The hyperfine ground state of a metal ion with 19 nuclei

A spin 3/2, S₁, has H = Σ A S₁·I (model values, MHz) with 1 × ⁵⁹Co (I = 7/2, A = 60), 2 × ¹H (I = 1/2, A = 24), 4 × ³¹P (I = 1/2, A = 6), 6 × ¹H (I = 1/2, A = 3) and 6 × ³¹P (I = 1/2, A = −2). Bound the lowest energy E₀.

Bounds are rounded outwards (lower ones down, upper ones up), term by term in the sums for δ. Errors come from the printed bounds.

E₀ is at least the sum of the minima of H's parts, and for spins a ≤ b a dot product lies between −a(b+1) and ab. Nucleus by nucleus, E₀ ≥ −60×(3/2)×(7/2 + 1) − 2×24×(1/2)×(3/2 + 1) − 4×6×(1/2)×(3/2 + 1) − 6×3×(1/2)×(3/2 + 1) − 6×2×(3/2)×(1/2) = −526.5.

Call the groups' total spins S₂ to S₆. A star of bonds has no sign problem, so by Perron–Frobenius the ground state has each at its largest size, K = 7/2 for S₂, 2×1/2 = 1 for S₃, 4×1/2 = 2 for S₄, 6×1/2 = 3 for S₅ and 6×1/2 = 3 for S₆. Lieb–Mattis gives its total spin, S = |7/2 + 1 + 2 + 3 − 3 − 3/2| = 5. The collinear state gives E₀ ≤ −(3/2)×(60×7/2 + 24×1 + 6×2 + 3×3 + 2×3) = −391.5, and group by group E₀ ≥ −60×(3/2)×(7/2 + 1) − 24×1×(3/2 + 1) − 6×(3/2)×(2 + 1) − 3×(3/2)×(3 + 1) − 2×(3/2)×3 = −519.

Slice the couplings into nested layers, each with one coupling to a sum of spins S(…):
  36 S₁·S₂ ≥ −36×(3/2)×(7/2 + 1) = −243
  18 S₁·S(2,3) ≥ −18×(3/2)×(9/2 + 1) = −148.5
  3 S₁·S(2,3,4) ≥ −3×(3/2)×(13/2 + 1) = −33.75
  3 S₁·S(2,3,4,5) ≥ −3×(3/2)×(19/2 + 1) = −47.25
  −2 S₁·S₆ ≥ −2×(3/2)×3 = −9
So E₀ ≥ −481.5.

The negative couplings give at least −9, and the positive ones can be treated better. Split S₁ into 3 spins 1/2, and minimize each alone. For spin 1/2 and A > 0 the ground state has every group up and the central spin down, mixed with single flip-flops. Its energy is −ΣAK/2 − δ, where the secular equation reads δ = Σ A²K/(2ΣAK + 2δ − A). Here 2ΣAK = 510 and A²K = 60²×7/2 = 12600, 24²×1 = 576, 6²×2 = 72, 3²×3 = 27. The right side falls with δ, so upper and lower bounds alternate, starting from half the largest A:
  δ ≤ 30 gives δ ≥ 12600/510 + 576/546 + 72/564 + 27/567 ≥ 24.7 + 1.05 + 0.12 + 0.04 = 25.91
  δ ≥ 25.91 gives δ ≤ 12600/501.82 + 576/537.82 + 72/555.82 + 27/558.82 ≤ 25.11 + 1.08 + 0.13 + 0.05 = 26.37
  δ ≤ 26.37 gives δ ≥ 12600/502.74 + 576/538.74 + 72/556.74 + 27/559.74 ≥ 25.062 + 1.069 + 0.129 + 0.048 = 26.308
  δ ≥ 26.308 gives δ ≤ 12600/502.616 + 576/538.616 + 72/556.616 + 27/559.616 ≤ 25.069 + 1.07 + 0.13 + 0.049 = 26.318
So E₀ ≥ −9 − 3×(510/4 + 26.318) = −470.454.

From above, couple spins of sizes a and b to c (a ⊗ b → c), step by step. In a coupled state Sᵢ acts as gᵢS(X) (projection theorem), with g = 1 at first. Joining X to Y adds the energy G times the product S(X)·S(Y), where G = Σ A gᵢgⱼ over the bonds between them:
  Align S(2,3) to 9/2: g = 2/9 for spin 1 and 7/9 for spin 7/2.
  Align S(4,5) to 5: g = 2/5 for spin 2 and 3/5 for spin 3.
  S₁ with S(2,3), 3/2 ⊗ 9/2 → 3: product (12 − 3.75 − 24.75)/2 = −8.25, G = 60×(7/9) + 24×(2/9) = 52, energy −429; g scales by (3.75 − 8.25)/12 = −3/8 and 11/8.
  S(1,2,3) with S(4,5), 3 ⊗ 5 → 8: product (72 − 12 − 30)/2 = 15, G = 6×(−3/8)×(2/5) + 3×(−3/8)×(3/5) = −1.575, energy −23.625; g scales by (12 + 15)/72 = 3/8 and 5/8.
  S(1…5) with S₆, 8 ⊗ 3 → 5: product (30 − 72 − 12)/2 = −27, G = −2×(−9/64) = 9/32, energy −243/32.
So E₀ ≤ −429 − 23.625 − 243/32 = −14727/32, with S = 5.

Diagonalizing 1142 states certifies −467.48 ≤ E₀ ≤ −467.47 MHz. Measured from the upper end, and relative to the 75.97 that it gains below the collinear state, the errors are 78% for nuclei, 68% for groups, 18% for layers, 3.9% for δ and 9.5% for the coupled state. At total Sᶻ = 5, ⟨Sᶻ⟩ ≈ −1.081 for S₁, 2.926 for S₂, 0.903 for S₃, 1.873 for S₄, 2.865 for S₅ and −2.486 for S₆.